Jaynes–Cummings–Hubbard model on the rock-salt lattice at filling 1

Each site of the infinite rock-salt lattice (simple cubic, with A and B sites alternating) holds any number of photons a, and one two-level atom with lowering operator σ, so that n = a†a + σ†σ counts excitations. An A site (1/2 of all) has 6 neighbours, and a B site has 6 neighbours.
H = −Σ_⟨ij⟩ K_ij + Σ u_i, with K_ij = a_i†a_j + h.c. and u = 6σ†σ − 12(a†σ + σ†a), to which B sites add (3/2)n.
Bound e, the lowest energy per site at mean density ⟨n⟩ = 1.

Bounds are rounded outwards (lower ones down, upper ones up). Gaps come from the printed numbers.

Anderson's bound writes H as a sum of overlapping cluster Hamiltonians h, each at least its lowest level. A chemical potential handles the density: replacing u by v = u + 10.49n shifts e by 10.49. Each h conserves N = Σ n, so small N can be diagonalized (levels at or near the minimum are rounded down, to certified floors). For the tail of large N, h is bounded by a sum of one-site floors, since ±K_ij ≤ n_i + n_j, and a tangent to the lower polariton, 3 − √(9 + 144n), gives u ≥ −25/4 − 4n before the shift on B.
A bond, from A to B, has h = −K₁₂ + (1/6)v₁ + (1/6)v₂. For N = 0…5 the lowest levels are 0, −0.375, −0.5315, −0.505, −0.363, −0.142, and none is below 0.135 from there to N = 18. For whole n the floor is (49/600)n − 25/24 ≥ 0.081n − 25/24 on A and (199/600)n − 25/24 ≥ 0.081n − 25/24 on B, so h ≥ 0.081N − 25/12, which is at least −0.5444 from N = 19 on. So e ≥ −10.49 + 3 × (−0.5444) ≥ −12.124.

Trial states bound e from above. The best Gutzwiller product of one-site states that was found has probabilities P(0), P(1), … ≈ 0.244, 0.471, 0.223, 0.053, 0.008, 0.001, <0.001, … with |⟨a⟩| = 0.92 and |⟨σ⟩| = 0.41 on A, and 0.354, 0.447, 0.163, 0.032, 0.004, <0.001, … with |⟨a⟩| = 0.83 and |⟨σ⟩| = 0.38 on B. From its unrounded amplitudes, on-site energy −7.1226 and hopping −4.5798 give e ≤ −11.702. Products of clusters of 2 sites, holding 1/6 of the bonds, give −11.704. Those of 3 sites, holding 2/9 of the bonds, give −11.705.

In the table, a cluster's bonds first have equal weights within a class, each with its share of its ends. Then each u, n and bond gets its own weight. The chemical potential is optimized for every entry. Sectors up to the listed N are certified one by one, on symmetric states, which hold the lowest level by Perron–Frobenius. Gaps from the reweighted bounds to −11.705 are relative to T = 4.58, the size of the hopping energy in the cluster product.
clusters | sites | N ≤ | states in the largest sector | e ≥ (equal) | e ≥ (reweighted) | gap | seconds
bonds | 2 | 18 | 72 | −12.085 | −12.085 | 8.3% | 0.2
pairs of adjacent bonds | 3, 3 | 36 | 2629 | −11.943 | −11.931 | 4.9% | 5
4-rings | 4 | 38 | 38096 | −11.881 | −11.881 | 3.8% | 11

At the optimum the 4-site cluster has N = 4. Thus −11.881 ≤ e ≤ −11.705.

With the hopping scaled by s, using reweighted bonds:
s | e ≥ | Gutzwiller e ≤
1/4 | −9.067 | −8.742
1/2 | −9.957 | −9.558
3/4 | −10.986 | −10.586
5/4 | −13.228 | −12.869
3/2 | −14.406 (limited by the tail) | −14.072
2 | −16.843 | −16.558
As e is concave in s, the true hopping energy at s = 1 is at least (−16.843 + 11.705)/1 = −5.138 and at most (−11.705 + 9.067)/0.75 < −3.517.